Effective mass along ∇x from the ground state's density, in a tetragonal lattice with space group P4nc

In the infinite continuum, H = −∇² + (∇²√ρ)/√ρ has ground state √ρ, where

ρ = 1 − 0.2 C₁ − 0.3 C₂ + 0.4 C₃
C₁ = cos x cos z + cos y cos z
C₂ = sin 2x sin y − sin x sin 2y
C₃ = sin 2z

The coordinates are the phases of the reciprocal basis vectors, in which ∇² = ∂x² + ∂y² + 1.5∂z². For small k along ∇x the lowest band is φ|k|². Bound φ = m/m*, which is also a mean-field condensate's superfluid fraction at this density.

Bounds and percentage ranges are rounded outwards (lower limits down, upper ones up). Percentages come from the printed numbers.

For periodic u, the state √ρ exp(iκ(x + u)) has energy κ²J, where J = ⟨ρ|∇(x + u)|²⟩ is a mean over the cell. The best u is exact to order κ², so φ = min J. Subdividing the cell proves 0.12 ≤ ρ ≤ 1.88, so φ ≥ 0.12. By Cauchy–Schwarz, any conserved current also gives a lower bound. A uniform one gives φ ≥ 1/⟨1/ρ⟩ ≥ 0.80, and straight streamlines (Leggett) the mean of each line's harmonic mean, φ ≥ 0.93. At fixed x, ρ averages to 1, so no u(x) improves on φ ≤ 1.

Any u has a residual r = ∇·ρ∇(x + u), and correcting it would lower J by exactly ⟨r (−∇·ρ∇)⁻¹ r⟩. Replacing ρ there by its extremes puts the minimum between J − R/0.12 and J − R/1.88, where R = ⟨r (−∇²)⁻¹ r⟩. These 22 waves are needed, with −∇²f = tf:

wave | t | mean square
f₁ = sin x cos z | 2.5 | 1/4
f₂ = cos 2x sin y | 5 | 1/4
f₃ = cos x sin 2y | 5 | 1/4
f₄ = sin x cos y | 2 | 1/4
f₅ = sin x sin z | 2.5 | 1/4
f₆ = cos x sin y cos z | 3.5 | 1/8
f₇ = sin 2x | 4 | 1/2
f₈ = sin 2y cos z | 5.5 | 1/4
f₉ = sin x cos y cos 2z | 8 | 1/8
f₁₀ = cos 2x sin 2y cos z | 9.5 | 1/8
f₁₁ = sin 3x cos y | 10 | 1/4
f₁₂ = sin 2x cos 2z | 10 | 1/4
f₁₃ = sin x cos 3y | 10 | 1/4
f₁₄ = cos 2x sin y sin 2z | 11 | 1/8
f₁₅ = cos x sin 2y sin 2z | 11 | 1/8
f₁₆ = cos 3x sin y cos z | 11.5 | 1/8
f₁₇ = cos x sin 3y cos z | 11.5 | 1/8
f₁₈ = sin x sin 3z | 14.5 | 1/4
f₁₉ = sin 4x | 16 | 1/2
f₂₀ = sin 3x cos 3y | 18 | 1/4
f₂₁ = sin 4x cos 2y | 20 | 1/4
f₂₂ = sin 2x cos 4y | 20 | 1/4

∇x·∇C₁ = −f₁, ∇x·∇C₂ = 2 f₂ − f₃ and ∇x·∇C₃ = 0. So u = 0 has r = 0.2 f₁ − 0.6 f₂ + 0.3 f₃ and R = 0.2²×(1/4)/2.5 + 0.6²×(1/4)/5 + 0.3²×(1/4)/5 ≈ 0.02650, giving 0.779 ≤ φ ≤ 0.986, which gains nothing from below. Next vary u in f₁, f₂ and f₃.

−∇·(C₁∇f₁) = (1/2) f₄ + (1/2) f₇ + 2 f₉ + (5/4) f₁₂
−∇·(C₂∇f₁) = (1/4) f₆ − (3/4) f₈ + (7/4) f₁₀ − (9/4) f₁₆
−∇·(C₃∇f₁) = −(1/4) f₅ + (11/4) f₁₈
−∇·(C₁∇f₂) = (3/2) f₆ + 3 f₁₀ + (7/2) f₁₆
−∇·(C₂∇f₂) = (1/4) f₄ − (5/4) f₁₁ − (5/4) f₁₃ + 2 f₁₉ + (9/4) f₂₀ − (5/2) f₂₁
−∇·(C₃∇f₂) = 5 f₁₄
−∇·(C₁∇f₃) = (3/2) f₆ + 2 f₈ + 3 f₁₀ + (7/2) f₁₇
−∇·(C₂∇f₃) = (1/4) f₄ − (1/2) f₇ + (5/4) f₁₁ − (5/4) f₁₃ − (9/4) f₂₀ + (5/2) f₂₂
−∇·(C₃∇f₃) = 5 f₁₅

With coefficients c₁, c₂ and c₃, J = 1 − 0.1 c₁ + 0.3 c₂ − 0.15 c₃ + 0.625 c₁² + 1.25 c₂² + 1.25 c₃². Near its minimum, u = 0.08 f₁ − 0.12 f₂ + 0.06 f₃ has J ≈ 0.9735 and
r = 0.0035 f₄ + 0.008 f₅ − 0.012 f₆ − 0.001 f₇ + 0.006 f₈ + 0.032 f₉ + 0.006 f₁₀ + 0.0675 f₁₁ + 0.02 f₁₂ + 0.0225 f₁₃ + 0.24 f₁₄ − 0.12 f₁₅ − 0.138 f₁₆ + 0.042 f₁₇ − 0.088 f₁₈ − 0.072 f₁₉ − 0.1215 f₂₀ + 0.09 f₂₁ + 0.045 f₂₂.
Then R ≈ 0.00184 (its largest parts being 36% from f₁₄, 11% from f₁₆ and 11% from f₂₀), so 0.958 ≤ φ ≤ 0.973. The best u has the symmetry of ∇x·∇ρ, and all such waves up to a cutoff give:

symmetrized waves in u | J ≤ | φ ≥ | φ ≤ | width/(1 − φ) | time
9 with t ≤ 5 | 0.974 | 0.958 | 0.973 | 52% | 0.9 ms
20 with t ≤ 8 | 0.974 | 0.958 | 0.973 | 52% | 0.9 ms
47 with t ≤ 14.5 | 0.9721 | 0.9664 | 0.9717 | 18% | 1 ms
104 with t ≤ 25 | 0.9714 | 0.9701 | 0.9713 | 4.2% | 1 ms
230 with t ≤ 41.5 | 0.97118 | 0.97089 | 0.97116 | 0.94% | 3 ms
398 with t ≤ 60 | 0.971131 | 0.971057 | 0.971127 | 0.24% | 7 ms

So 1.029731 ≤ m*/m ≤ 1.029806. The table's percentages take 1 − φ as 0.028873. Second order in ρ − 1 gives 1 − 0.02650, which is provably too high, by 8.2% to 8.5% of 1 − φ. Along ∇z, φ lies in [0.8968, 0.8969], so that direction is heavier.

Changing the modulation gives:

ρ | second order | certified φ
1 − 0.1 C₁ − 0.15 C₂ + 0.2 C₃ | 0.9934 | [0.9932, 0.9933]
1 − 0.3 C₂ + 0.4 C₃ | 0.9775 | [0.9756, 0.9757]
1 − 0.2 C₁ + 0.4 C₃ | 0.9960 | [0.9957, 0.9958]
1 − 0.2 C₁ − 0.3 C₂ | 0.9735 | [0.9725, 0.9726]